Raising a lower bound with T1 and T2 operators, a few at a time: 6 electrons in 5 orbitals of ethenethiol

Ethenethiol (C₂H₄S, SMILES C=CS, with its heavy atoms numbered from the left). Bond lengths in Å: C1–C2 1.32; C2–S 1.75. We keep 6 electrons in 5 delocalized RHF/def2-SVP orbitals, named by their main parts, and freeze the other 26. Filled in the mean field: 1 = σ(C2–S), 2 = π(C1–C2) + p(S), 3 = π(C1–C2) − p(S). Empty: 4 = π*(C1–C2), 5 = σ*(C2–S).

Let a_p and b_p remove an up and a down electron from orbital p, and E_pq = a_p†a_q + b_p†b_q. Then H = Σ h_pq E_pq + ½ Σ (pq|rs) (E_pq E_rs − δ_qr E_ps) is defined by these rounded integrals, with h_pq = h_qp and (pq|rs) = (qp|rs) = (rs|pq). Any others are set to zero. That can drop small repulsion integrals, apart from their mean field, which we add to h. With that and the rounding, this H is only a model of the active space. Energies are in millihartree.
h11 = −2850, h22 = −2140, h33 = −1907, h44 = −1747, h55 = −1977, h15 = −92, h23 = 53, h24 = 209, h34 = 166
(11|11) = 644, (11|22) = 400, (11|33) = 347, (11|44) = 380, (11|55) = 546, (22|22) = 358, (22|33) = 336, (22|44) = 367, (22|55) = 381, (33|33) = 340, (33|44) = 336, (33|55) = 342, (44|44) = 491, (44|55) = 376, (55|55) = 521
(12|12) = 33, (13|13) = 9, (14|14) = 17, (15|15) = 128, (23|23) = 114, (24|24) = 77, (25|25) = 17, (34|34) = 73, (35|35) = 14, (45|45) = 19
(11|15) = 46, (11|23) = −28, (11|24) = −78, (11|34) = −64, (22|15) = 25, (22|23) = 6, (22|24) = −34, (22|34) = −24, (33|15) = −6, (33|23) = −11, (33|24) = 5, (33|34) = −4, (44|15) = 96, (44|23) = 106, (44|24) = −36, (44|34) = 25, (55|15) = 54, (55|23) = −22, (55|24) = −73, (55|34) = −66
(12|13) = −9, (12|14) = −17, (12|35) = 18, (12|45) = −19, (13|14) = −3, (13|25) = 11, (13|35) = −7, (14|25) = −11, (14|35) = −6, (14|45) = 17, (15|23) = 73, (15|24) = −51, (15|34) = −4, (23|24) = −11, (23|34) = 47, (24|34) = 58, (25|35) = −5, (25|45) = −9, (35|45) = −10

E₀ is the lowest energy of this finite-basis H for 6 electrons with total spin 0. ⟨H⟩ is linear in the moments γ_pq = ⟨E_pq⟩ and Γ(pq|rs) = ⟨E_pq E_rs⟩ − δ_qr γ_ps, the spin-free one- and two-electron reduced density matrices (RDMs). As H is real, we can take the state to be real, with γ_pq = γ_qp and Γ(pq|rs) = Γ(rs|pq) = Γ(qp|sr). Minimizing ⟨H⟩ over all values of the moments that meet a chosen set of necessary conditions is a semidefinite program, and gives a lower bound (the variational 2-RDM method, or bootstrap).

Our operators are the excitations E_pq, the triplet excitations M_pq = √6 b_p†a_q, the singlet pairs S_pq = b_q a_p + b_p a_q, the triplet pairs T_pq = √6 a_q a_p, the hole pairs S† and T†, and c_p = √2 a_p and c†. The square roots only clear fractions. Averaging a state over all directions of its spin leaves γ and Γ unchanged, so we always do so, for trial states too. Then γ and Γ determine the averages of our operators' products, through ⟨a_p†a_q⟩ = γ_pq/2, ⟨a_p†b_r†b_s a_q⟩ = [2Γ(pq|rs) + Γ(ps|rq)]/6 and ⟨a_p†a_r†a_s a_q⟩ = [Γ(pq|rs) − Γ(ps|rq)]/6, and the same with a and b exchanged.

The N-representability conditions that we impose are:
- Sum rules, two for the number of electrons and one for the total spin: Σ γ_pp = 6, Σ_r Γ(pq|rr) = 5γ_pq and Σ_r Γ(pr|rq) = −γ_pq.
- The square O†O has ⟨O†O⟩ ≥ 0 for every real combination O of the operators in a chosen basis, so that their moment matrix ⟨A†B⟩ is positive semidefinite. It has a block for each type of operator, and the constant 1 counts as type E. Complete blocks give the P (S, T), Q (S†, T†) and G (E, M) conditions.

For a cubic operator O, the three-body terms cancel in the anticommutator {O†, O} = O†O + OO†, which we take as its square. So ⟨{O†, O}⟩ ≥ 0 is one more condition on the same moments (Erdahl). Cubic operators in the basis get blocks of their own, with entries ⟨{A†, B}⟩. The blocks Ec and Ma hold the products E_pq c_r (spin 1/2) and M_pq a_r (spin 3/2), and if complete they give the T2 condition. Sc and Ta hold S_pq c_r (spin 1/2) and T_pq a_r (spin 3/2), and give T1. Not all are independent, as S_pq c_r + S_qr c_p + S_rp c_q = 0.

This H is small enough to diagonalize, so we do that first. To make a trial state, we take the main kets of the exact lowest state, and optimize and round their amplitudes. This trial state, which we don't normalize, gives an upper bound. In its kets, pq creates the singlet pair a_p†b_q† + a_q†b_p†, and pp creates a_p†b_p†.
ψ = 1000|11 22 33⟩ − 117|11 22 44⟩ + 90|11 23 44⟩ − 87|11 33 44⟩ − 79|22 33 55⟩ + 21|15 24 33⟩ − 14|12 33 45⟩ − 13|11 33 55⟩ − 10|11 22 55⟩ + 10|14 22 35⟩ + 10|33 44 55⟩ − 9|22 33 44⟩ + 8|22 44 55⟩ − 8|23 44 55⟩ + 7|15 22 44⟩ − 6|11 23 55⟩ − 6|11 24 33⟩ + 3|11 44 55⟩ + 3|22 34 55⟩ + 2|15 22 34⟩ − 2|15 33 44⟩ − 2|24 33 55⟩
Its energy is U ≈ −8474.116, and its correlation energy, counted from its first ket, is 42. The orbitals hold 1.98, 1.97, 1.96, 0.08 and 0.02 electrons, each rounded separately. By the gap we mean U minus the lower bound, and by a gain or loss a rise or fall of the lower bound. We also use E₀ to judge our progress and decide when to stop.

We start with every linear and quadratic operator in the basis. The bound is then −8475.514.

At each step we look for single operators or small groups that would rule out the current minimizer, and shortlist them, mainly by cheap estimates that use ψ. We try each candidate by solving again, and keep the one that raises the bound most per operator. Those that we show or work through are picked afterwards: the winner, and a sample that favours large gains and violations. Choices are made before rounding, and ties or very near ties are broken arbitrarily. Gains, losses and computed bounds follow from the rounded gaps, so a very small gain or loss shows as zero. Moments, matrix entries, weights and other diagnostics are each rounded from unrounded values, so they can disagree in the last digits, or show as zero when small. Numbers are computed in floating point unless they are called proved. Proved bounds are rounded outwards, and the windows between them come from the printed numbers, as do percentages. By the minimizer we mean the optimal moments, taken near their analytic centre if they aren't unique.

The dual solution is a certificate: it writes ⟨H⟩ as the bound plus nonnegative terms, such as weighted squares. A term's slack is its value in ψ, so the slacks add up to the gap and show where the bound, or ψ, falls short. In a tight certificate, an operator's square can therefore have a large weight only if the operator nearly annihilates ψ. A certificate's split into squares isn't unique, so squares that we quote in different places can come from different splits. If a square averages to −v at the minimizer, forcing it up to zero should raise the bound by about kv²/2, where k is its stiffness. A new operator often gains more than that, since it allows other squares too. One extra solve gives the stiffness of every square: 1/k = gᵀ(∇²Φ)⁻¹g, where g is the gradient of that average with respect to the independent moments, and Φ = −μ Σ log det is the interior-point solver's barrier, summed over the blocks and scalar inequalities, at the central path's point with μ = gap/200.

Step 1. The gap is 1.398. We try 22 candidates, and show 8.
(a) The minimizer has Γ(25|52) = −0.0177 (−0.0163 in ψ; coefficient 17 in ⟨H⟩, counting every term with this moment). For A = E25c1,
⟨{A†, A}⟩ = 2γ22 − Γ(11|22) + Γ(11|55) + 2Γ(25|52) = −0.00053
So O = A has ⟨{O†, O}⟩ = −0.00053, against 0.0017 in ψ.
Adding E25c1 would give the enlarged matrix the lowest eigenvalue −0.00053, whose eigenvector's square has stiffness 14000, which suggests a gain of 0.002. It gains 0.003.
(b) The minimizer has Γ(12|45) = 0.022 (0.018 in ψ; coefficient −38 in ⟨H⟩). For A = M11a5 and B = M21a4,
⟨{A†, A}⟩ = 3γ11 − 3Γ(11|11) − Γ(11|55) − 2Γ(15|51) = 0.0015
⟨{A†, B}⟩ = −2Γ(12|45) − Γ(15|42) = −0.027, ⟨{B†, B}⟩ = 3γ22 − 2Γ(11|22) + Γ(11|44) − Γ(12|21) − Γ(14|41) − 2Γ(22|44) − Γ(24|42) = 0.12
So O = A + 0.2B has ⟨{O†, O}⟩ = −0.0045, against 0.0010 in ψ.
Adding M11a5 and M21a4 would give eigenvalue −0.0042 and stiffness 22000, so we expect 0.19. They gain 0.185, though neither helps alone.
(c) The minimizer has Γ(13|45) = 0.018 (0.013 in ψ; coefficient 0 in ⟨H⟩) and Γ(12|31) = 0.0345 (0.0359 in ψ; coefficient −18 in ⟨H⟩). For A = E13c4, B = E12c4 and C = E54c4,
⟨{A†, A}⟩ = 2γ11 − Γ(11|44) + 2Γ(13|31) + Γ(33|44) = 0.0049
⟨{A†, B}⟩ = 2Γ(12|31) + Γ(23|44) = −0.0036, ⟨{B†, B}⟩ = 2γ11 − Γ(11|44) + 2Γ(12|21) + Γ(22|44) = 0.015
⟨{A†, C}⟩ = Γ(13|45) = 0.018, ⟨{B†, C}⟩ = Γ(12|45) = 0.022, ⟨{C†, C}⟩ = γ55 + Γ(44|44) − Γ(44|55) = 0.083
So O = A + 0.6B − 0.4C has ⟨{O†, O}⟩ = −0.0057, against 0.0058 in ψ.
Adding E12c4, E13c4 and E54c4 would give eigenvalue −0.0042 and stiffness 22000, so we expect 0.19. They gain 0.139, though none of them helps alone.
Gains from other candidates: M11a2 and M41a5 → 0.087; M11a5, M13a4 and M31a4 → 0.204; M11a5, M31a4 and M33a5 → 0.160; M11a5, M31a4 and M44a5 → 0.150; M21a5 and M54a5 → 0.081.
We keep M11a5 and M21a4. Since M21a4 puts an electron into the nearly full π(C1–C2) + p(S), and its adjoint puts an electron into the nearly full σ(C2–S), both nearly annihilate ψ, and its square averages to only 0.13 there. The new certificate has M21a4 in the square of M11a5 + 0.19 M21a4, with weight 74, and its cross terms with M21a4 supply −28 of the coefficient −102 of Γ(15|42) in ⟨H⟩.

Step 2. The gap is 1.213. We try 28 candidates, and show 6.
Slack in each block or other part of the certificate, leaving out any that rounds to zero: E 0.66, M 0.09, S 0.08, S† 0.15, T† 0.17, Ma 0.06.
Terms with most slack, taking at most one from each block: the square of E45 − 0.97 E21 + 0.38 E12 + 0.33 E31 + … with weight 33 has 0.24; the square of T15† + 0.77 T34† + 0.27 T24† + 0.06 T23† with weight 23 has 0.11; the square of M11a5 + 0.19 M21a4 with weight 74 has 0.07.
The off-diagonal moments that lower the minimizer's energy most, relative to ψ, are Γ(15|15) = −0.162 (−0.157 in ψ; coefficient 128 in ⟨H⟩), Γ(15|24) = 0.114 (0.108 in ψ; coefficient −102 in ⟨H⟩), Γ(11|34) = 0.006 (0.002 in ψ; coefficient −128 in ⟨H⟩) and Γ(34|34) = −0.230 (−0.224 in ψ; coefficient 73 in ⟨H⟩).
The minimizer has Γ(12|45) = 0.0211 (0.0176 in ψ; coefficient −38 in ⟨H⟩) and Γ(14|41) = −0.0740 (−0.0748 in ψ; coefficient 17 in ⟨H⟩). For A = M11a5, B = M44a5 and C = M21a4,
⟨{A†, A}⟩ = 3γ11 − 3Γ(11|11) − Γ(11|55) − 2Γ(15|51) = 0.00454
⟨{A†, B}⟩ = −Γ(11|44) − 2Γ(14|41) = 0.0009, ⟨{B†, B}⟩ = 3γ44 − 3Γ(44|44) − Γ(44|55) − 2Γ(45|54) = 0.0078
⟨{A†, C}⟩ = −2Γ(12|45) − Γ(15|42) = −0.0238, ⟨{B†, C}⟩ = Γ(12|45) + 2Γ(15|42) = −0.0156, ⟨{C†, C}⟩ = 3γ22 − 2Γ(11|22) + Γ(11|44) − Γ(12|21) − Γ(14|41) − 2Γ(22|44) − Γ(24|42) = 0.125
So O = A + 0.3B + 0.2C has ⟨{O†, O}⟩ = −0.00061, against 0.0011 in ψ.
Adding M44a5 would give eigenvalue −0.00063 and stiffness 60000, so we expect 0.012. It gains 0.024.
Other candidates:
add | lowest eigenvector of the enlarged matrix | eigenvalue −v | eigenvector's square in ψ | k | kv²/2 | gain
M12a4 | 0.8 M12a4 + 0.6 M11a5 + 0.2 M21a4 | −0.0030 | 0.0015 | 16000 | 0.072 | 0.142
M12a4, M13a4 | 0.8 M12a4 + 0.4 M11a5 + 0.4 M13a4 + 0.2 M21a4 | −0.0050 | 0.0016 | 22000 | 0.28 | 0.297
M12a4, M13a4, M52a3 | 0.7 M12a4 + 0.6 M13a4 + 0.4 M11a5 + 0.2 M21a4 + … | −0.0062 | 0.00065 | 29000 | 0.56 | 0.470
M42a5, M51a5 | 0.9 M51a5 − 0.3 M11a5 + 0.2 M42a5 − 0.06 M21a4 | −0.0040 | 0.00084 | 14000 | 0.11 | 0.178
S25c1 | S25c1 | −0.00064 | 0.0011 | 10000 | 0.002 | 0.002
We keep M12a4, M13a4 and M52a3. To see why M13a4 and M52a3 go together, note that M13a4|15 24 33⟩ = M52a3|11 22 33⟩ and M13a4|12 33 45⟩ = −M52a3|11 22 33⟩. In ψ, |15 24 33⟩, |12 33 45⟩ and |11 22 33⟩ have amplitudes 21, −14 and 1000, so they cancel in M13a4 − 0.035 M52a3. Its square averages to 0.0021 in ψ, against 0.0092 for M13a4 alone. The new certificate has M52a3 in the square of M13a4 + 0.81 M12a4 + 0.12 M11a5 − 0.03 M52a3 + …, with weight 56, and its cross terms with M52a3 supply −3.8 of the coefficient −22 of Γ(14|25) in ⟨H⟩.

Step 3. The gap is 0.743. We try 25 candidates, and show 8.
Terms with most slack: the square of M11a5 + 0.37 M12a4 + 0.23 M21a4 + 0.2 M13a4 + … with weight 123 has 0.13; the square of E24 + 0.76 E34 − 0.74 E15 − 1.4 + … with weight 125 has 0.12; the square of T15† − 0.7 T24† − 0.26 T34† + 0.09 T23† with weight 58 has 0.06.
(a) The minimizer has Γ(13|45) = 0.017 (0.013 in ψ; coefficient 0 in ⟨H⟩) and Γ(11|44) = 0.1487 (0.1471 in ψ). For A = M13a4, B = M11a5, C = M31a4 and D = M52a3,
⟨{A†, A}⟩ = 3γ11 − 2Γ(11|33) − 2Γ(11|44) − Γ(13|31) − Γ(14|41) + Γ(33|44) − Γ(34|43) = 0.0098
⟨{A†, B}⟩ = Γ(13|54) − Γ(14|53) = 0.00058, ⟨{B†, B}⟩ = 3γ11 − 3Γ(11|11) − Γ(11|55) − 2Γ(15|51) = 0.0048
⟨{A†, C}⟩ = −3Γ(13|13) = −0.0141, ⟨{B†, C}⟩ = −2Γ(13|45) − Γ(15|43) = −0.0262, ⟨{C†, C}⟩ = 3γ33 − 2Γ(11|33) + Γ(11|44) − Γ(13|31) − Γ(14|41) − 2Γ(33|44) − Γ(34|43) = 0.168
⟨{A†, D}⟩ = Γ(14|25) + 2Γ(15|24) = 0.219, ⟨{B†, D}⟩ = 0, ⟨{C†, D}⟩ = 0, ⟨{D†, D}⟩ = 3γ55 + Γ(22|33) − 2Γ(22|55) − Γ(23|32) − Γ(25|52) − 2Γ(33|55) − Γ(35|53) = 5.72
So O = A + 0.9B + 0.2C − 0.04D has ⟨{O†, O}⟩ = −0.0020, against 0.0018 in ψ.
Adding M31a4 would give eigenvalue −0.0012 and stiffness 25000, so we expect 0.018. It gains 0.046.
(b) The minimizer has Γ(22|55) = 0.0308 (0.0293 in ψ). For A = M21a5 and B = M54a5,
⟨{A†, A}⟩ = 3γ22 − 2Γ(11|22) + Γ(11|55) − Γ(12|21) − Γ(15|51) − 2Γ(22|55) − Γ(25|52) = 0.0006
⟨{A†, B}⟩ = −Γ(12|54) − 2Γ(14|52) = −0.0044, ⟨{B†, B}⟩ = 3γ55 − Γ(44|55) − 2Γ(45|54) − 3Γ(55|55) = 0.0059
So O = A + 0.6B has ⟨{O†, O}⟩ = −0.0026, against 0.00095 in ψ.
Adding M21a5 and M54a5 would give eigenvalue −0.0018 and stiffness 12000, so we expect 0.019. They gain 0.022, though neither helps alone.
(c) The minimizer has γ55 = 0.0184 (0.0171 in ψ). For A = S11c5 and B = S33c5,
⟨{A†, A}⟩ = 8 − 8γ11 − 4γ55 + 4Γ(11|11) + 4Γ(11|55) = 0.0008
⟨{A†, B}⟩ = 4Γ(13|13) = 0.0188, ⟨{B†, B}⟩ = 8 − 8γ33 − 4γ55 + 4Γ(33|33) + 4Γ(33|55) = 0.17
So O = A − 0.1B has ⟨{O†, O}⟩ = −0.0013, against 0.0021 in ψ.
Adding S11c5 and S33c5 would give eigenvalue −0.0012 and stiffness 9100, so we expect 0.007. They gain 0.007, though neither helps alone.
Gains from other candidates: M12a3 → 0.023; M12a3 and M53a4 → 0.063; M32a5 → 0.022; M44a5 → 0.002; M52a4 → 0.030.
We keep M31a4, which takes two electrons from σ(C2–S) and π*(C1–C2) and puts one into π(C1–C2) − p(S).

Step 4. The gap is 0.697. We try 25 candidates.
Off the diagonal, the energy is lowered most by Γ(11|34) = 0.006 (0.002 in ψ; coefficient −128 in ⟨H⟩), Γ(34|34) = −0.232 (−0.224 in ψ; coefficient 73 in ⟨H⟩) and Γ(15|24) = 0.113 (0.108 in ψ; coefficient −102 in ⟨H⟩).
As a check, we then solve for each operator not yet in block Ma, with these gains: M11a2 → 0.000; M11a3 → 0.000; M11a4 → 0.000; M12a3 → 0.020; M12a5 → 0.000; M13a5 → 0.000; M14a5 → 0.000; M21a2 → 0.004; M21a3 → 0.007; M21a5 → 0.000; M22a3 → 0.000; M22a4 → 0.000; M22a5 → 0.019; M23a4 → 0.000; M23a5 → 0.006; M24a5 → 0.000; M31a2 → 0.004; M31a3 → 0.012; M31a5 → 0.000; M32a3 → 0.000; M32a4 → 0.000; M32a5 → 0.002; M33a4 → 0.000; M33a5 → 0.002; M34a5 → 0.000; M41a2 → 0.001; M41a3 → 0.047; M41a4 → 0.000; M41a5 → 0.000; M42a3 → 0.000; M42a4 → 0.000; M42a5 → 0.003; M43a4 → 0.000; M43a5 → 0.003; M44a5 → 0.022; M51a2 → 0.000; M51a3 → 0.000; M51a4 → 0.000; M51a5 → 0.021; M52a4 → 0.029; M52a5 → 0.000; M53a4 → 0.023; M53a5 → 0.000; M54a5 → 0.000.
The best of these is also the best of our candidates. We keep M41a3, which takes two electrons from σ(C2–S) and π(C1–C2) − p(S) and puts one into π*(C1–C2).

Step 5. The gap is 0.650. We try 23 candidates, and show 7.
The minimizer has γ55 = 0.0181 (0.0171 in ψ). For A = S55c1 and B = S24c5,
⟨{A†, A}⟩ = 8 − 4γ11 − 8γ55 + 4Γ(11|55) + 4Γ(55|55) = 0.0012
⟨{A†, B}⟩ = −2Γ(12|54) − 2Γ(14|52) = −0.0072, ⟨{B†, B}⟩ = 4 − 2γ22 − 2γ44 − 2γ55 + 2Γ(22|44) + Γ(22|55) + 2Γ(24|42) + Γ(44|55) = 0.014
So O = A + 0.4B has ⟨{O†, O}⟩ = −0.0023, against 0.0015 in ψ.
Adding S24c5 and S55c1 would give eigenvalue −0.0020 and stiffness 5900, so we expect 0.012. They gain 0.010, though neither helps alone.
Other candidates:
add | eigenvector | −v | in ψ | k | kv²/2 | gain
M21a5, M41a5, M54a5 | 0.6 M21a5 − 0.6 M41a5 + 0.5 M54a5 | −0.0033 | 0.0016 | 5500 | 0.030 | 0.036
M23a5 | 0.8 M13a4 − 0.5 M12a4 + 0.2 M11a5 + 0.08 M23a5 + … | −0.00052 | 0.0018 | 16000 | 0.002 | 0.010
M31a3 | M11a5 + 0.1 M21a4 + 0.08 M31a4 + 0.07 M31a3 + … | −0.00026 | 0.00074 | 160000 | 0.005 | 0.012
M32a5 | 0.7 M12a4 − 0.5 M13a4 − 0.3 M11a5 + 0.1 M32a5 + … | −0.00044 | 0.0019 | 15000 | 0.001 | 0.006
M41a2 | 0.9 M11a5 + 0.3 M12a4 + 0.2 M21a4 − 0.017 M41a2 + … | −0.00044 | 0.00030 | 280000 | 0.027 | 0.041
M44a5 | 0.7 M44a5 − 0.6 M12a4 − 0.3 M13a4 + 0.1 M21a4 + … | −0.0017 | 0.00041 | 9700 | 0.014 | 0.018
We keep M41a2, which takes two electrons from σ(C2–S) and π(C1–C2) + p(S) and puts one into π*(C1–C2). The new certificate has M41a2 in the square of M11a5 + 0.24 M12a4 + 0.22 M21a4 − 0.012 M41a2 + …, with weight 121.

Step 6. The gap is 0.609. We try 23 candidates, and show 7.
(a) The minimizer has Γ(11|44) = 0.1495 (0.1471 in ψ) and Γ(44|44) = 0.0739 (0.0724 in ψ). For A = M12a4 and B = M44a5,
⟨{A†, A}⟩ = 3γ11 − 2Γ(11|22) − 2Γ(11|44) − Γ(12|21) − Γ(14|41) + Γ(22|44) − Γ(24|42) = 0.0020
⟨{A†, B}⟩ = Γ(12|54) + 2Γ(14|52) = 0.0043, ⟨{B†, B}⟩ = 3γ44 − 3Γ(44|44) − Γ(44|55) − 2Γ(45|54) = 0.0054
So O = A − 0.7B has ⟨{O†, O}⟩ = −0.0014, against 0.0016 in ψ.
Adding M44a5 would give eigenvalue −0.0017 and stiffness 10000, so we expect 0.014. It gains 0.022.
(b) The minimizer has Γ(11|44) = 0.1495 (0.1471 in ψ). For A = M12a4, B = M21a4, C = M31a4 and D = M52a4,
⟨{A†, A}⟩ = 3γ11 − 2Γ(11|22) − 2Γ(11|44) − Γ(12|21) − Γ(14|41) + Γ(22|44) − Γ(24|42) = 0.00204
⟨{A†, B}⟩ = −3Γ(12|12) = −0.01057, ⟨{B†, B}⟩ = 3γ22 − 2Γ(11|22) + Γ(11|44) − Γ(12|21) − Γ(14|41) − 2Γ(22|44) − Γ(24|42) = 0.1267
⟨{A†, C}⟩ = −3Γ(12|13) = 0.0003, ⟨{B†, C}⟩ = 3γ23 − 2Γ(11|23) − Γ(12|31) − 2Γ(23|44) − Γ(24|43) = 0.1057, ⟨{C†, C}⟩ = 3γ33 − 2Γ(11|33) + Γ(11|44) − Γ(13|31) − Γ(14|41) − 2Γ(33|44) − Γ(34|43) = 0.170
⟨{A†, D}⟩ = 3γ15 − Γ(12|25) − Γ(14|45) − 2Γ(15|22) − 2Γ(15|44) = 0.0079, ⟨{B†, D}⟩ = −3Γ(12|52) = 0.001, ⟨{C†, D}⟩ = −2Γ(12|53) − Γ(13|52) = 0.000, ⟨{D†, D}⟩ = 3γ55 + Γ(22|44) − 2Γ(22|55) − Γ(24|42) − Γ(25|52) − 2Γ(44|55) − Γ(45|54) = 0.127
So O = A + 0.18B − 0.1C − 0.06D has ⟨{O†, O}⟩ = −0.00034, against 0.0012 in ψ.
Adding M52a4 would give eigenvalue −0.00055 and stiffness 75000, so we expect 0.011. It gains 0.030.
Gains from other candidates: M21a2 → 0.001; M21a5, M41a5 and M54a5 → 0.040; M31a3 → 0.009; M32a5 → 0.023; S24c5 and S55c1 → 0.009.
We keep M52a4, which takes two electrons from π(C1–C2) + p(S) and π*(C1–C2) and puts one into σ*(C2–S). Since M52a4 takes an electron from the nearly empty π*(C1–C2), and its adjoint takes an electron from the nearly empty σ*(C2–S), both nearly annihilate ψ, and its square averages to only 0.13 there. The new certificate has M52a4 in the square of M12a4 + M13a4 + 0.66 M11a5 − 0.06 M52a4 + …, with weight 49, and its cross terms with M52a4 supply 11 of the coefficient 50 of Γ(15|22) in ⟨H⟩.

Step 7. The gap is 0.579. We try 24 candidates, and show 9.
Slack by part: E 0.29, M 0.08, S 0.02, S† 0.07, T† 0.07, Ma 0.05.
(a) The minimizer has γ55 = 0.0182 (0.0171 in ψ). For A = S55c1 and B = S24c5,
⟨{A†, A}⟩ = 8 − 4γ11 − 8γ55 + 4Γ(11|55) + 4Γ(55|55) = 0.0011
⟨{A†, B}⟩ = −2Γ(12|54) − 2Γ(14|52) = −0.0068, ⟨{B†, B}⟩ = 4 − 2γ22 − 2γ44 − 2γ55 + 2Γ(22|44) + Γ(22|55) + 2Γ(24|42) + Γ(44|55) = 0.014
So O = A + 0.4B has ⟨{O†, O}⟩ = −0.0021, against 0.0015 in ψ.
Adding S24c5 and S55c1 would give eigenvalue −0.0019 and stiffness 5900, so we expect 0.011. They gain 0.010, though neither helps alone.
(b) The minimizer has Γ(44|55) = 0.0074 (0.0053 in ψ) and Γ(15|42) = −0.0182 (−0.0167 in ψ; coefficient −102 in ⟨H⟩). For A = M53a4, B = M52a4, C = M12a3 and D = M44a5,
⟨{A†, A}⟩ = 3γ55 + Γ(33|44) − 2Γ(33|55) − Γ(34|43) − Γ(35|53) − 2Γ(44|55) − Γ(45|54) = 0.0935
⟨{A†, B}⟩ = Γ(23|44) − 2Γ(23|55) − Γ(24|43) − Γ(25|53) = −0.1056, ⟨{B†, B}⟩ = 3γ55 + Γ(22|44) − 2Γ(22|55) − Γ(24|42) − Γ(25|52) − 2Γ(44|55) − Γ(45|54) = 0.1262
⟨{A†, C}⟩ = Γ(12|45) + 2Γ(15|42) = −0.0164, ⟨{B†, C}⟩ = −Γ(13|45) − 2Γ(15|43) = 0.0001, ⟨{C†, C}⟩ = 3γ11 − 2Γ(11|22) − 2Γ(11|33) − Γ(12|21) − Γ(13|31) + Γ(22|33) − Γ(23|32) = 0.037
⟨{A†, D}⟩ = 3Γ(35|45) = −0.0007, ⟨{B†, D}⟩ = 3Γ(25|45) = 0.0032, ⟨{C†, D}⟩ = 0, ⟨{D†, D}⟩ = 3γ44 − 3Γ(44|44) − Γ(44|55) − 2Γ(45|54) = 0.005
So O = A + 0.8B + 0.4C − 0.3D has ⟨{O†, O}⟩ = −0.0025, against 0.0022 in ψ.
Adding M12a3, M44a5 and M53a4 would give eigenvalue −0.0033 and stiffness 9400, so we expect 0.051. They gain 0.086, and separately they gain 0.027, 0.025 and 0.010.
Gains from other candidates: M12a3 → 0.027; M12a3 and M53a4 → 0.049; M32a5 → 0.022; M33a5 → 0.006; M41a4 → 0.003; M44a5 → 0.025; M51a5 → 0.016.
We keep M12a3, M44a5 and M53a4.

Step 8. The gap is 0.493. We try 23 candidates, and show 10.
add | eigenvector | −v | in ψ | k | kv²/2 | gain
M22a5 | 0.5 M13a4 − 0.5 M44a5 + 0.4 M11a5 + 0.1 M22a5 + … | −0.00067 | 0.0010 | 52000 | 0.012 | 0.021
M23a5 | 0.5 M13a4 − 0.4 M44a5 + 0.4 M11a5 + 0.09 M23a5 + … | −0.00059 | 0.0010 | 69000 | 0.012 | 0.021
M31a2 | 0.6 M53a4 + 0.5 M52a4 + 0.4 M12a4 − 0.03 M31a2 + … | −0.000090 | 0.00068 | 63000 | <0.001 | 0.002
M31a3 | 0.6 M53a4 + 0.5 M11a5 + 0.5 M52a4 + 0.04 M31a3 + … | −0.000093 | 0.00056 | 90000 | <0.001 | 0.002
M32a5 | 0.5 M13a4 + 0.5 M11a5 − 0.4 M12a4 − 0.1 M32a5 + … | −0.00054 | 0.0011 | 72000 | 0.010 | 0.025
M33a5 | 0.5 M13a4 − 0.5 M44a5 + 0.4 M11a5 − 0.1 M33a5 + … | −0.00065 | 0.0010 | 60000 | 0.013 | 0.021
M41a5, M52a5, M54a5 | 0.9 M41a5 − 0.5 M54a5 + 0.3 M52a5 | −0.0022 | 0.0023 | 4400 | 0.011 | 0.008
M42a5, M51a5 | 0.7 M51a5 − 0.5 M44a5 − 0.4 M12a4 − 0.2 M21a4 + … | −0.0012 | 0.00061 | 18000 | 0.013 | 0.062
M51a5 | 0.6 M53a4 + 0.5 M44a5 + 0.4 M52a4 − 0.4 M51a5 + … | −0.00073 | 0.00032 | 40000 | 0.011 | 0.015
S11c5, S22c5 | S11c5 − 0.1 S22c5 | −0.00039 | 0.0015 | 15000 | 0.001 | 0.001
We keep M42a5 and M51a5.

Step 9. The gap is 0.431. We try 22 candidates, and show 6.
Terms with most slack: the square of E24 + 0.87 E34 + 0.49 E44 − 1.57 + … with weight 117 has 0.12; the square of M11a5 + 0.79 M53a4 + 0.66 M52a4 + 0.63 M13a4 + … with weight 24 has 0.05; the square of M15 − 0.76 M34 − 0.65 M24 − 0.25 M55 + … with weight 25 has 0.034.
add | eigenvector | −v | in ψ | k | kv²/2 | gain
M21a3, M31a2, M41a4 | 0.6 M51a5 − 0.4 M21a3 + 0.4 M41a4 − 0.3 M31a2 + … | −0.0010 | 0.00022 | 15000 | 0.008 | 0.030
M22a5 | 0.6 M13a4 + 0.4 M11a5 − 0.4 M44a5 + 0.1 M22a5 + … | −0.00046 | 0.00085 | 150000 | 0.016 | 0.023
M23a5 | 0.7 M13a4 + 0.4 M11a5 − 0.4 M44a5 + 0.08 M23a5 + … | −0.00046 | 0.00094 | 180000 | 0.019 | 0.025
M33a5 | 0.6 M13a4 − 0.5 M44a5 + 0.4 M11a5 − 0.1 M33a5 + … | −0.00046 | 0.00085 | 170000 | 0.018 | 0.023
M34a5, M41a4 | 0.6 M41a4 + 0.6 M12a4 − 0.4 M11a5 − 0.2 M42a5 + … | −0.00071 | 0.00029 | 37000 | 0.009 | 0.031
M43a5 | 0.7 M44a5 − 0.4 M53a4 − 0.3 M52a4 − 0.04 M43a5 + … | −0.00011 | 0.00058 | 100000 | 0.001 | 0.002
We keep M23a5, which takes two electrons from π(C1–C2) − p(S) and σ*(C2–S) and puts one into π(C1–C2) + p(S).

Step 10. The gap is 0.406. We try 22 candidates, and show 6.
add | eigenvector | −v | in ψ | k | kv²/2 | gain
M24a5 | 0.8 M44a5 − 0.4 M53a4 − 0.3 M52a4 + 0.009 M24a5 + … | −0.00027 | 0.00015 | 110000 | 0.004 | 0.008
M24a5, M34a5, M41a4 | 0.6 M41a4 + 0.5 M12a4 − 0.4 M11a5 − 0.3 M42a5 + … | −0.00091 | 0.00029 | 37000 | 0.015 | 0.035
M31a2 | 0.5 M53a4 + 0.4 M52a4 − 0.4 M51a5 − 0.03 M31a2 + … | −0.000055 | 0.00026 | 750000 | 0.001 | 0.004
M31a3 | 0.6 M53a4 + 0.5 M52a4 − 0.4 M44a5 + 0.04 M31a3 + … | −0.000058 | 0.00030 | 620000 | 0.001 | 0.004
M32a5 | 0.6 M32a5 − 0.5 M44a5 + 0.4 M23a5 + 0.3 M53a4 + … | −0.00058 | 0.00046 | 27000 | 0.005 | 0.011
M34a5, M41a4 | 0.6 M41a4 + 0.6 M12a4 − 0.4 M11a5 − 0.3 M42a5 + … | −0.00082 | 0.00028 | 38000 | 0.013 | 0.033
We keep M34a5 and M41a4.

Step 11. The gap is 0.373. We try 22 candidates, and show 7.
add | eigenvector | −v | in ψ | k | kv²/2 | gain
M21a2, M32a5 | 0.6 M32a5 − 0.5 M44a5 + 0.4 M23a5 − 0.2 M31a4 + … | −0.00067 | 0.00021 | 31000 | 0.007 | 0.017
M21a3, M22a5, M32a5 | 0.6 M32a5 − 0.5 M44a5 + 0.3 M22a5 − 0.3 M51a5 + … | −0.00077 | 0.00036 | 40000 | 0.012 | 0.030
M21a3, M32a5 | 0.6 M32a5 − 0.5 M44a5 + 0.4 M23a5 − 0.2 M51a5 + … | −0.00064 | 0.00024 | 37000 | 0.008 | 0.022
M22a5 | 0.5 M22a5 − 0.5 M44a5 − 0.4 M21a4 − 0.4 M23a5 + … | −0.00030 | 0.00067 | 40000 | 0.002 | 0.005
M31a2 | 0.6 M51a5 − 0.5 M53a4 − 0.4 M52a4 + 0.022 M31a2 + … | −0.000033 | 0.00014 | 920000 | 0.001 | 0.003
M32a5 | 0.6 M44a5 − 0.6 M32a5 − 0.4 M23a5 + 0.2 M51a5 + … | −0.00041 | 0.00039 | 35000 | 0.003 | 0.005
M43a5 | 0.6 M51a5 + 0.5 M13a4 + 0.4 M41a4 + 0.05 M43a5 + … | −0.000079 | 0.00067 | 240000 | 0.001 | 0.002
We keep M21a3 and M32a5. The new certificate has M32a5 in the square of M51a5 − 0.98 M32a5 − 0.85 M12a4 + 0.69 M44a5 + …, with weight 17, and its cross terms with M32a5 supply 46 of the coefficient 116 of Γ(24|43) in ⟨H⟩.

Step 12. The gap is 0.351. We try 16 candidates, and show 8.
Slack by part: E 0.169, M 0.048, S 0.003, S† 0.052, T† 0.003, Ma 0.076.
(a) The minimizer has Γ(22|55) = 0.0305 (0.0293 in ψ). For A = M21a5, B = M31a5 and C = M12a5,
⟨{A†, A}⟩ = 3γ22 − 2Γ(11|22) + Γ(11|55) − Γ(12|21) − Γ(15|51) − 2Γ(22|55) − Γ(25|52) = 0.0013
⟨{A†, B}⟩ = 3γ23 − 2Γ(11|23) − Γ(12|31) − 2Γ(23|55) − Γ(25|53) = −0.00161, ⟨{B†, B}⟩ = 3γ33 − 2Γ(11|33) + Γ(11|55) − Γ(13|31) − Γ(15|51) − 2Γ(33|55) − Γ(35|53) = 0.0025
⟨{A†, C}⟩ = −3Γ(12|12) = −0.0113, ⟨{B†, C}⟩ = −3Γ(12|13) = −0.0018, ⟨{C†, C}⟩ = 3γ11 − 2Γ(11|22) − 2Γ(11|55) − Γ(12|21) − Γ(15|51) + Γ(22|55) − Γ(25|52) = 0.13
So O = A + 0.6B + 0.1C has ⟨{O†, O}⟩ = −0.00091, against 0.00018 in ψ.
Adding M12a5, M21a5 and M31a5 would give eigenvalue −0.00069 and stiffness 41000, so we expect 0.010. They gain 0.014, though none of them helps alone.
(b) The minimizer has Γ(11|34) = 0.006 (0.002 in ψ; coefficient −128 in ⟨H⟩) and γ24 = −0.0115 (−0.0104 in ψ; coefficient 418 in ⟨H⟩). For A = M21a5, B = M31a5, C = M41a5 and D = M12a5,
⟨{A†, A}⟩ = 3γ22 − 2Γ(11|22) + Γ(11|55) − Γ(12|21) − Γ(15|51) − 2Γ(22|55) − Γ(25|52) = 0.0013
⟨{A†, B}⟩ = 3γ23 − 2Γ(11|23) − Γ(12|31) − 2Γ(23|55) − Γ(25|53) = −0.0016, ⟨{B†, B}⟩ = 3γ33 − 2Γ(11|33) + Γ(11|55) − Γ(13|31) − Γ(15|51) − 2Γ(33|55) − Γ(35|53) = 0.0025
⟨{A†, C}⟩ = 3γ24 − 2Γ(11|24) − Γ(12|41) − 2Γ(24|55) − Γ(25|54) = −0.0003, ⟨{B†, C}⟩ = 3γ34 − 2Γ(11|34) − Γ(13|41) − 2Γ(34|55) − Γ(35|54) = −0.0017, ⟨{C†, C}⟩ = 3γ44 − 2Γ(11|44) + Γ(11|55) − Γ(14|41) − Γ(15|51) − 2Γ(44|55) − Γ(45|54) = 0.0020
⟨{A†, D}⟩ = −3Γ(12|12) = −0.0113, ⟨{B†, D}⟩ = −3Γ(12|13) = −0.002, ⟨{C†, D}⟩ = −3Γ(12|14) = 0.000, ⟨{D†, D}⟩ = 3γ11 − 2Γ(11|22) − 2Γ(11|55) − Γ(12|21) − Γ(15|51) + Γ(22|55) − Γ(25|52) = 0.13
So O = A + 0.7B + 0.5C + 0.1D has ⟨{O†, O}⟩ = −0.0019, against 0.00075 in ψ.
Adding M12a5, M21a5, M31a5 and M41a5 would give eigenvalue −0.0011 and stiffness 48000, so we expect 0.029. They gain 0.034.
Gains from other candidates: M21a2 → 0.005; M22a5 → 0.008; M24a5 → 0.008; M31a3 → 0.005; M33a5 → 0.008; S14c5, S35c1, S45c1 and S55c3 → 0.002.
We keep M12a5, M21a5, M31a5 and M41a5.

Step 13. The gap is 0.317. We try 30 candidates, and show 10.
add | eigenvector | −v | in ψ | k | kv²/2 | gain
M11a2 | 0.8 M41a5 + 0.4 M31a5 + 0.3 M11a2 + 0.3 M21a5 + … | −0.00050 | 0.00072 | 42000 | 0.005 | 0.006
M21a2 | 0.6 M51a5 − 0.4 M21a2 − 0.4 M21a3 − 0.3 M12a4 + … | −0.00051 | 0.00037 | 63000 | 0.008 | 0.013
M24a5 | 0.7 M44a5 − 0.5 M32a5 − 0.3 M23a5 + 0.009 M24a5 + … | −0.00019 | 0.00019 | 440000 | 0.008 | 0.011
M31a2 | 0.7 M51a5 − 0.4 M21a3 + 0.3 M13a4 − 0.3 M31a2 + … | −0.00033 | 0.00025 | 76000 | 0.004 | 0.011
M31a3 | 0.7 M51a5 − 0.4 M12a4 + 0.4 M41a4 + 0.2 M31a3 + … | −0.00029 | 0.00028 | 240000 | 0.010 | 0.013
M43a5 | 0.7 M51a5 + 0.4 M41a4 − 0.3 M32a5 + 0.07 M43a5 + … | −0.00014 | 0.00030 | 420000 | 0.004 | 0.007
M51a2 | 0.8 M21a5 + 0.5 M31a5 + 0.3 M41a5 − 0.004 M51a2 + … | −0.000042 | 0.00032 | 420000 | <0.001 | 0.001
M51a4 | 0.7 M21a5 + 0.5 M31a5 + 0.5 M41a5 + 0.03 M51a4 + … | −0.00015 | 0.00057 | 580000 | 0.007 | 0.006
M52a5 | 0.7 M41a5 + 0.5 M31a5 + 0.4 M21a5 + 0.2 M52a5 + … | −0.00047 | 0.00078 | 48000 | 0.005 | 0.008
M54a5 | 0.9 M21a5 + 0.4 M31a5 + 0.2 M54a5 + 0.2 M41a5 + … | −0.000068 | 0.00022 | 210000 | <0.001 | 0.001
We keep M21a2, which takes two electrons from σ(C2–S) and π(C1–C2) + p(S) and puts one into π(C1–C2) + p(S). The new certificate has M21a2 in the square of M51a5 − 0.86 M12a4 + 0.72 M13a4 + 0.45 M41a4 − 0.39 M21a2 + …, with weight 19, and its cross terms with M21a2 supply 13 of the coefficient 77 of Γ(24|42) in ⟨H⟩.

Step 14. The gap is 0.304. We try 26 candidates, and show 6.
Terms with most slack: the square of E15 − 0.28 E24 + 0.17 E44 − 0.22 + … with weight 393 has 0.08; the square of M13a4 − 0.96 M12a4 + 0.86 M11a5 + 0.58 M51a5 + … with weight 13 has 0.05.
(a) The minimizer has Γ(11|34) = 0.0051 (0.0020 in ψ; coefficient −128 in ⟨H⟩) and Γ(11|44) = 0.1487 (0.1471 in ψ). For A = M41a5, B = M31a5 and C = M52a5,
⟨{A†, A}⟩ = 3γ44 − 2Γ(11|44) + Γ(11|55) − Γ(14|41) − Γ(15|51) − 2Γ(44|55) − Γ(45|54) = 0.00168
⟨{A†, B}⟩ = 3γ34 − 2Γ(11|34) − Γ(13|41) − 2Γ(34|55) − Γ(35|54) = −0.00129, ⟨{B†, B}⟩ = 3γ33 − 2Γ(11|33) + Γ(11|55) − Γ(13|31) − Γ(15|51) − 2Γ(33|55) − Γ(35|53) = 0.0032
⟨{A†, C}⟩ = −2Γ(12|54) − Γ(14|52) = −0.0051, ⟨{B†, C}⟩ = −2Γ(12|53) − Γ(13|52) = −0.0002, ⟨{C†, C}⟩ = 3γ55 − Γ(22|55) − 2Γ(25|52) − 3Γ(55|55) = 0.0158
So O = A + 0.4B + 0.3C has ⟨{O†, O}⟩ = −0.00053, against 0.0016 in ψ.
Adding M52a5 would give eigenvalue −0.00063 and stiffness 46000, so we expect 0.009. It gains 0.012.
(b) The minimizer has Γ(11|34) = 0.0051 (0.0020 in ψ; coefficient −128 in ⟨H⟩) and Γ(11|44) = 0.1487 (0.1471 in ψ). For A = M41a5, B = M11a2 and C = M31a5,
⟨{A†, A}⟩ = 3γ44 − 2Γ(11|44) + Γ(11|55) − Γ(14|41) − Γ(15|51) − 2Γ(44|55) − Γ(45|54) = 0.00168
⟨{A†, B}⟩ = −Γ(12|54) − 2Γ(14|52) = −0.00345, ⟨{B†, B}⟩ = 3γ11 − 3Γ(11|11) − Γ(11|22) − 2Γ(12|21) = 0.0066
⟨{A†, C}⟩ = 3γ34 − 2Γ(11|34) − Γ(13|41) − 2Γ(34|55) − Γ(35|54) = −0.0013, ⟨{B†, C}⟩ = −Γ(12|53) − 2Γ(13|52) = −0.0002, ⟨{C†, C}⟩ = 3γ33 − 2Γ(11|33) + Γ(11|55) − Γ(13|31) − Γ(15|51) − 2Γ(33|55) − Γ(35|53) = 0.0032
So O = A + 0.5B + 0.4C has ⟨{O†, O}⟩ = −0.00073, against 0.0015 in ψ.
Adding M11a2 would give eigenvalue −0.00070 and stiffness 44000, so we expect 0.011. It gains 0.011.
Gains from other candidates: M14a5 → 0.006; M22a5 → 0.005; M24a5 → 0.011; M43a5 → 0.007.
We keep M52a5, which takes two electrons from π(C1–C2) + p(S) and σ*(C2–S) and puts one into σ*(C2–S).

Step 15. The gap is 0.292. We try 29 candidates, and show 4.
Gains from some candidates: M11a3 → 0.002; M13a5, M32a4 and M42a3 → 0.005; M22a5 → 0.003; M24a5 → 0.011.
A larger group can help where its members can't. So when progress is slow, we may also add many of a block's operators at once, and repeatedly drop those that the certificate needs least. Of the groups along the way that are small enough for one step (never over 14) and keep over 15% of the gain that the pruning starts with, we take the one that gains most per operator. Blocks that are hardly violated or lack fewer than four operators are left out. A dash means that the operators added gain too little to be worth pruning, or that pruning left no such group. In block Ec the pruning starts from only 64 of the missing operators.
block | lowest eigenvalue if complete | missing operators | gain from all | group left by pruning | its gain | per operator
Ec | −0.0020 | 125 | 0.265 | – | – | –
Ma | −0.0017 | 25 | 0.116 | M22a4, M24a5, M32a4, M33a4, M42a3, M43a4, M51a2, M51a3 | 0.052 | 0.0065
Sc | −0.0026 | 50 | 0.107 | S11c3, S11c4, S22c3, S22c4, S33c2, S33c4, S35c1, S44c2, S44c3, S45c1, S55c2, S55c3 | 0.030 | 0.0025
We keep M24a5, which takes two electrons from π*(C1–C2) and σ*(C2–S) and puts one into π(C1–C2) + p(S).

In tables, O combines the new operators, and perhaps some already in the basis, so that its square has a negative average at the minimizer.

Step 16, showing only what we keep:
step | gap | add | O | ⟨{O†, O}⟩ | in ψ | gain
16 | 0.281 | M22a5 | (no short one found with round coefficients and a sizeable violation) | – | – | 0.008

Step 17. The gap is 0.273. We try 37 candidates, and show 7.
Gains from some candidates: M11a2, M13a5, M32a4 and M42a3 → 0.012; M11a2, M13a5, M32a4, M42a3 and M42a4 → 0.018; M11a2, M13a5, M32a4, M42a3 and M43a4 → 0.022; M11a2 and M42a4 → 0.002; M13a5, M32a4 and M42a3 → 0.007; M31a2 → 0.004; S15c4, S22c3, S33c2, S33c4 and S44c2 → 0.008.
We again add many operators at once and prune them. In block Ec the pruning starts from only 64 of the missing operators.
block | lowest eigenvalue if complete | missing operators | gain from all | group left by pruning | its gain | per operator
Ec | −0.0018 | 125 | 0.246 | – | – | –
Ma | −0.0016 | 23 | 0.097 | M22a4, M23a4, M32a4, M33a4, M42a3, M42a4, M43a4, M51a2, M51a3 | 0.056 | 0.0062
Sc | −0.0023 | 50 | 0.095 | – | – | –
We keep M22a4, M23a4, M32a4, M33a4, M42a3, M42a4, M43a4, M51a2 and M51a3.

At step 10 we also tried adding many operators at once and pruning them, but got no better small group. With 36 operators added, the bound is −8474.333 and the gap is 0.217. We stop here to keep the program small.

To judge what completing one block would gain, we can add up kv²/2 over the negative eigenvectors that it would have at the last minimizer:
block | lowest eigenvalue | Σ kv²/2 | gain
Ec | −0.0013 | 0.13 | 0.190
Ma | −0.00069 | 0.017 | 0.041
Sc | −0.0011 | 0.030 | 0.043
Ta | 0 | 0 | 0.000
Completing every cubic block would leave a gap of 0.025.

A cheaper search takes the candidate with the highest score per operator at each step, without trying the others. Let −v be the lowest eigenvalue that the candidate's block would have at the minimizer, and s the average in ψ of that eigenvector's square. To offset the factors √6, we divide the violations in blocks Ma and Ta by 1.5 before comparing them. From the same start, each score picks up to 14 operators, and stops sooner if it finds no candidate that fits. These are its picks, and the gap after each:
By the violation v: E21c5, E31c5, E35c1 and E45c5 → 1.187; E41c5 → 1.163; E31c1 and E45c1 → 1.040; E13c5 and E54c5 → 0.882; E25c1 → 0.852; E25c5 → 0.796; E52c5 → 0.741; E55c2 → 0.677; E52c1 → 0.660.
By the relative violation v/(v + s): M21a5 and M54a5 → 1.317; S25c1 → 1.247; M31a5 → 1.238; M12a5 → 1.208; M11a4 → 1.038; M51a3 → 0.963; M23a4 and M32a4 → 0.782; M22a4 → 0.743; M42a3 → 0.614; M51a2 → 0.501; M43a4 → 0.447; M32a3 → 0.433.
By their product v²/(v + s): E21c5, E31c5, E35c1 and E45c5 → 1.187; S15c4, S22c3, S33c2 and S44c2 → 1.117; E25c1 → 1.081; S44c3 and S55c3 → 1.035; S14c5 → 0.866; S11c2 → 0.705; S25c1 → 0.693.
By the estimate kv²/2, capped at gap × v/(v + s): M11a5 and M21a4 → 1.213; M12a4 → 1.071; M13a4 → 0.916; M52a3 → 0.743; M52a4 → 0.713; M31a4 → 0.668; M41a3 → 0.622; M41a2 → 0.579; M12a3, M44a5 and M53a4 → 0.493; M33a5 → 0.472; M51a5 → 0.455.
The search above left 0.431 after 14 operators.

The sum-of-squares certificate for the conditions that we chose, rounded to rational numbers and verified in exact arithmetic, proves E₀ ≥ −8474.333. These are some of its main squares:
weight | operator | slack
69 | M11a5 − 0.46 M51a5 + 0.41 M44a5 + 0.31 M22a5 + … | 0.010
61 | M21a5 + 0.81 M32a4 + 0.21 M22a4 + 0.2 M33a4 + … | 0.012
58 | M33a4 + 0.89 M22a4 − 0.24 M23a4 + 0.11 M12a5 + … | 0.002
55 | M31a5 + 0.67 M23a4 − 0.45 M32a4 − 0.33 M22a4 + … | 0.017
54 | M44a5 − 0.45 M32a5 − 0.33 M12a4 + 0.32 M51a5 + … | 0.013
15 | M41a4 + 0.88 M12a4 − 0.86 M53a4 + 0.79 M13a4 + … | 0.007

With the trial state, we have proved −8474.333 ≤ E₀ ≤ −8474.115, a window of 0.218, or 0.52% of ψ's correlation energy. Our earlier diagonalization gave E₀ ≈ −8474.130, so the lower bound is off by 0.203 and the upper by 0.015.